Choosing moments to bound the energy of an octahedron in the attractive Hubbard model

The six sites have one orbital each, and the 12 bonds are 1–2–3–4–5, 1–4, 1–5, 1–6, 2–5, 2–6, 3–5, 3–6 and 4–6. The Hamiltonian is H = −t Σ hᵢⱼ + U Σ nᵢ↑nᵢ↓, where hᵢⱼ = Σσ (c†ᵢσ cⱼσ + h.c.) hops along a bond. Here t = −1 and U = −6, so energies are in units of |t|.

E₀ is the lowest energy of this finite lattice model with six electrons. Which of 11 families of constraints raise a lower bound on it most cheaply?

Bounds are rounded outwards (lower ones down, upper ones up, after a tiny safety margin that can shift even round values). Unless stated otherwise, gaps and percentages come from the printed numbers.

The one-electron levels are −2 (twice), 0 (three times) and 4, so six free electrons leave an open shell, with two in the three orbitals at 0, at a total of −8.00. With the interaction, the best determinant found gives E₀ ≤ −20.541, and a Lanczos vector of spin 0 over 400 determinants gives E₀ ≤ −21.702. Their difference, 1.161, serves as the correlation energy.

A ground state makes the matrix ⟨A†B⟩ positive semidefinite for A, B in any list of operators, and has ⟨A†(Σnᵢ − 6)⟩ = 0, so the least ⟨H⟩ under these conditions is a lower bound. The first list has 1, cᵢσ, nᵢ, nᵢ↑nᵢ↓, cᵢ↑cᵢ↓, the spins Sᵢ and their adjoints. Averaging over spin rotations and the 48 permutations of the sites that preserve H leaves 14 unknown moments, and the bound is −26.001, which up to rounding is the free value plus U for three pairs. No state has the optimal moments found. They make site 1 empty, single and double with probabilities p₀ = 0.500, p₁ = 0.000 and p₂ = 0.500, for which Cauchy–Schwarz limits √(⟨h₁₂⟩² + ⟨h₁₄⟩² + ⟨h₁₅⟩² + ⟨h₁₆⟩²) to √(8p₁)(√p₀ + √p₂) = 0.00, yet they have √(0.667² + 0.667² + 0.667² + 0.667²) = 1.33.

At site 1 the equations of motion are
  [c₁↑, H] = c₂↑ + c₄↑ + c₅↑ + c₆↑ − 6n₁↓c₁↑,
  [n₁↓c₁↑, H] = −6n₁↓c₁↑ + (n₁↓c₂↑ − S⁻₁c₂↓ + c†₂↓c₁↑c₁↓) + (n₁↓c₄↑ − S⁻₁c₄↓ + c†₄↓c₁↑c₁↓) + (n₁↓c₅↑ − S⁻₁c₅↓ + c†₅↓c₁↑c₁↓) + (n₁↓c₆↑ − S⁻₁c₆↓ + c†₆↓c₁↑c₁↓).
They suggest some of these 11 candidates, each taken together with adjoints, spin-rotated images and i ↔ j:
- Hubbard operators: nᵢ↓cᵢ↑ on the 6 sites
- bond hops: c†ᵢσ cⱼσ′ on the 12 bonds
- bond pairs: cᵢσ cⱼσ′ on the 12 bonds
- spin-dressed electrons: Sᶻᵢcⱼ↑ + S⁻ᵢcⱼ↓ on the 12 bonds
- pair-dressed holes: c†ⱼ↓cᵢ↑cᵢ↓ on the 12 bonds
- spin-3/2 operators: S⁺ᵢcⱼ↓ on the 12 bonds
- electron triples: cᵢ↑cᵢ↓cⱼ↑ on the 12 bonds
- distant spin dressings: Sᶻᵢcₖ↑ + S⁻ᵢcₖ↓ on the 3 pairs i, k two bonds apart
- distant charge dressings: nᵢcₖ↑ on the 3 pairs i, k two bonds apart
- three-site operators: the spin-½ parts of c†cc, one factor per site, on the 20 connected triples
- three-site density matrices: ρ ⪰ 0 on the 20 connected triples

Each round tries every candidate left. The table gives the share of the remaining gap that it closes, and in brackets the moments that it adds. Of those that close at least 2% and a third of the round's largest share, the best per added moment is kept. A row ends when its family is kept. We stop after six rounds. Figures for sets whose bounds aren't printed use unrounded values.

candidate | round 1 | round 2 | round 3 | round 4 | round 5 | round 6
Hubbard operators | 77% (4)
bond hops | 57% (17) | 0% (16) | 0% (15) | 15% (6) | 3% (6) | 4% (6)
bond pairs | 0% (11) | 0% (10) | 0% (10) | 0% (4) | 0% (4) | 0% (4)
spin-dressed electrons | 42% (16) | 12% (16) | 4% (17) | 12% (6) | 4% (1) | 7% (2)
pair-dressed holes | 0% (15) | 13% (17) | 19% (19) | 15% (6) | 9% (6) | 15% (7)
spin-3/2 operators | 0% (16) | 0% (14) | 0% (12) | 28% (5)
electron triples | 0% (17) | 0% (15) | 0% (15) | 0% (5) | 0% (5) | 0% (5)
distant spin dressings | 15% (4) | 25% (3)
distant charge dressings | 0% (4) | 21% (3) | 17% (4) | 4% (2) | 6% (2)
three-site operators | 0% (76) | 25% (88) | 25% (89) | 30% (67) | 16% (62) | 41% (60)
three-site density matrices | 65% (66) | 73% (62) | 66% (60)

round | added | moments | largest block | seconds for the kept set | E₀ ≥ | gap/correlation energy
1 | Hubbard operators | 18 | 4 | 0.04 | −22.678 | 84%
2 | distant spin dressings | 21 | 6 | 0.03 | −22.430 | 63%
3 | three-site density matrices | 81 | 8 | 0.1 | −21.952 | 22%
4 | spin-3/2 operators | 86 | 8 | 0.1 | −21.883 | 16%
5 | distant charge dressings | 88 | 8 | 0.08 | −21.872 | 15%
6 | pair-dressed holes | 95 | 12 | 0.1 | −21.847 | 12%

The three-site operators work together with the Hubbard operators: they raise the bound by under 0.001 in round 1, but by 0.240 in round 2. Once the Hubbard operators are in, the gain from bond hops falls from 2.430 to under 0.001. Leaving one family out of the final set multiplies its gap by 4.9 (Hubbard operators), 1.08 (distant spin dressings), 3.0 (three-site density matrices), 1.12 (spin-3/2 operators), 1.13 (distant charge dressings) and 1.17 (pair-dressed holes).

Here are some uncertified moments of the optima found, beside the symmetry-averaged trial state's. Spin correlations are left out where the energy needn't fix them yet.

moment | round 1 | round 2 | round 6 | trial state
⟨n₁↑n₁↓⟩ | 0.441 | 0.445 | 0.435 | 0.435
⟨h₁₂⟩ | −0.566 | −0.533 | −0.514 | −0.503
⟨S₁·S₂⟩ | – | – | −0.022 | −0.022

With the multipliers checked in interval arithmetic, the families kept give −21.847 ≤ E₀ ≤ −21.702. For other values of U, here is the bracket with the first list and Hubbard operators, and the share of it that one more family closes.

U | −8 | −2 | 1 | 2 | 4 | 8 | 16
E₀ ≤ | −27.046 | −12.027 | −6.745 | −5.653 | −3.992 | −2.449 | −1.407
E₀ ≥ | −28.059 | −12.579 | −7.248 | −6.579 | −5.490 | −4.059 | −2.587
bond hops | 0% | 0% | 0% | 0% | 0% | 2% | 6%
bond pairs | 0% | 0% | 0% | 0% | 0% | 0% | 0%
spin-dressed electrons | 12% | 5% | 40% | 39% | 39% | 57% | 79%
pair-dressed holes | 16% | 4% | 0.4% | 1% | 1% | 2% | 3%
spin-3/2 operators | 0% | 0% | 0% | 0% | 0% | 0% | 0%
electron triples | 0% | 0% | 0% | 0% | 0% | 0% | 0%
distant spin dressings | 20% | 51% | 70% | 64% | 50% | 31% | 17%
distant charge dressings | 16% | 38% | 30% | 23% | 14% | 8% | 4%
three-site operators | 20% | 46% | 23% | 19% | 16% | 14% | 10%
three-site density matrices | 75% | 75% | 62% | 58% | 56% | 64% | 74%